Bounds on the spread of a π₁ hole in 4-methylimidazole

4-Methylimidazole, C₄H₆N₂, has the SMILES Cc1c[nH]cn1, whose order numbers its heavy atoms. Its heavy atoms are held planar, with these (x, y, z) in Å and their images under x → −x: C1 (0, 0.23, 1.91), C2 (0, 0.13, 0.41), C3 (0, −0.99, −0.37), N4 (0, −0.54, −1.68), C5 (0, 0.83, −1.62), N6 (0, 1.26, −0.39), H on C1 (−0.88, 0.78, 2.27), H on C1 (0, −0.76, 2.37). The other hydrogens lie on the outer bisectors, with C–H = 1.09 Å and N–H = 1.01 Å. π means odd in x. Ĥ is the Coulomb Hamiltonian of 8 π electrons (36 more are frozen) in 7 orbitals: π₁² π₂² π₃² π₄² of Hartree–Fock (RHF) in cc-pVDZ, and the 3 virtual π combinations closest to the STO-3G space. Its rounded integrals define a finite-basis problem, not the continuum one. Energies are in eV, with totals counted from E(RHF) = −263.877 Eh. The Fock levels are π₁ −16.25 (29% on N4), π₂ −14.75 (41% on C1), π₃ −10.47 (46% on N6), π₄ −8.38 (39% on C3), π₅ 7.68 (38% on C5), π₆ 9.34 (37% on C2) and π₇ 18.09 (47% each on C1 and H). Percentages are uncertified weights of orbitals on atoms (all H together) and, below, of vectors in excitations i → a of the RHF determinant (only the largest are listed).

ψ is the lowest of 490 ¹A′ states (in Cs). An electron is suddenly removed from π₁. Bound the probability F(t) that the ion is left less than t above ψ, from k Lanczos steps on the normalized hole state. Their diagonal and off-diagonal elements a_k and b_k are fixed by its first 2k energy moments (ψ comes from an untimed, verified diagonalization). Bounds are rounded outwards. Widths are taken from the printed bounds; other table entries, intermediate steps and diagnostics use unrounded values.

The π₁ spin orbital has occupation 0.9906, and its hole spreads over 784 ²A″ states with mean a₁ = 16.450, against Koopmans' 16.25. The variance, b₁² = 3.465², is 21% π₃² → π₅, 13% π₃ π₄ → π₅ and 12% π₂ π₃ → π₅. By Cantelli, F(12) ≤ 3.465²/(3.465² + 4.450²) ≈ 0.378 and F(24) ≥ 7.550²/(3.465² + 7.550²) ≈ 0.826.

With a₂ = 24.424 and b₂ = 8.098, the orthonormal polynomials at t = 18 are p₁ = 1.550/3.465 = 0.4473 and p₂ = (−6.424×0.4473 − 3.465)/8.098 = −0.7827. So a line at 18 can hold at most 1/(1 + 0.4473² + 0.7827²) ≈ 0.552. It does so when the Lanczos matrix is extended to 3×3 with the diagonal element 18 − 8.098×0.4473/(−0.7827) ≈ 22.6, which gives the rounded weights 0.4209 at 13.4, 0.5516 at 18 and 0.0275 at 32.1. By the Chebyshev–Markov–Stieltjes inequalities, its weight below t, without and with that line, encloses the true one: F(18) is in [0.420, 0.973]. No gap is needed.

The chain goes on with (a, b) = (33.1, 10.3), (37.9, 13.7), …, and 32 steps take 45 ms. The table bounds F(t), and its last row the most that any cell of a fine partition of the energy axis can hold:
t | k = 1 | k = 2 | k = 4 | k = 8 | k = 16 | k = 32
12 | [0, 0.378] | [0, 0.199] | [0, 0.056] | [0, 0.027] | [0, 0.009] | [0, 0.001]
14 | [0, 0.667] | [0, 0.578] | [0, 0.527] | [0, 0.504] | [0.004, 0.457] | [0.265, 0.274]
15 | [0, 0.852] | [0, 0.849] | [0.060, 0.772] | [0.141, 0.727] | [0.238, 0.682] | [0.270, 0.657]
16 | [0, 0.984] | [0.036, 0.944] | [0.315, 0.824] | [0.387, 0.784] | [0.474, 0.737] | [0.651, 0.674]
17 | [0.024, 1] | [0.223, 0.963] | [0.470, 0.869] | [0.519, 0.831] | [0.587, 0.779] | [0.660, 0.708]
18 | [0.166, 1] | [0.420, 0.973] | [0.555, 0.917] | [0.595, 0.882] | [0.643, 0.834] | [0.681, 0.779]
20 | [0.512, 1] | [0.655, 0.987] | [0.672, 0.980] | [0.708, 0.967] | [0.744, 0.948] | [0.789, 0.922]
24 | [0.826, 1] | [0.834, 1] | [0.896, 0.994] | [0.920, 0.989] | [0.938, 0.985] | [0.958, 0.975]
any one line | ≤ 1 | ≤ 0.93 | ≤ 0.74 | ≤ 0.65 | ≤ 0.54 | ≤ 0.40

Diagonalization (uncertified) finds the main lines 0.27 at 13.66 (40% π₂ hole), 0.38 at 15.00 (48% π₂ hole), 0.088 at 17.85 (58% π₃ π₄ → π₅) and 0.12 at 19.78 (24% π₃² → π₅). The widest interval left, at t = 15, is 0.002 eV from the line at 15.00. At k = 32, the moments prove that no state of the ion holds half of the π₁ hole, so the orbital picture fails for it.

For each hole, the same bounds on F at a window's two ends bound the weight in it:
hole | occupation | a₁ | b₁ | k | heaviest Ritz line | window | weight in it
π₁ | 0.991 | 16.45 | 3.46 | 32 | 0.386 at 15.00 | 13 to 17 | [0.659, 0.707]
π₂ | 0.994 | 14.94 | 2.72 | 32 | 0.501 at 15.00 | 13 to 17 | [0.940, 0.950]
π₃ | 0.982 | 10.90 | 3.96 | 32 | 0.916 at 9.81 | 8 to 12 | [0.917, 0.918]
π₄ | 0.971 | 9.00 | 2.86 | 32 | 0.952 at 8.42 | 6 to 10 | [0.952, 0.953]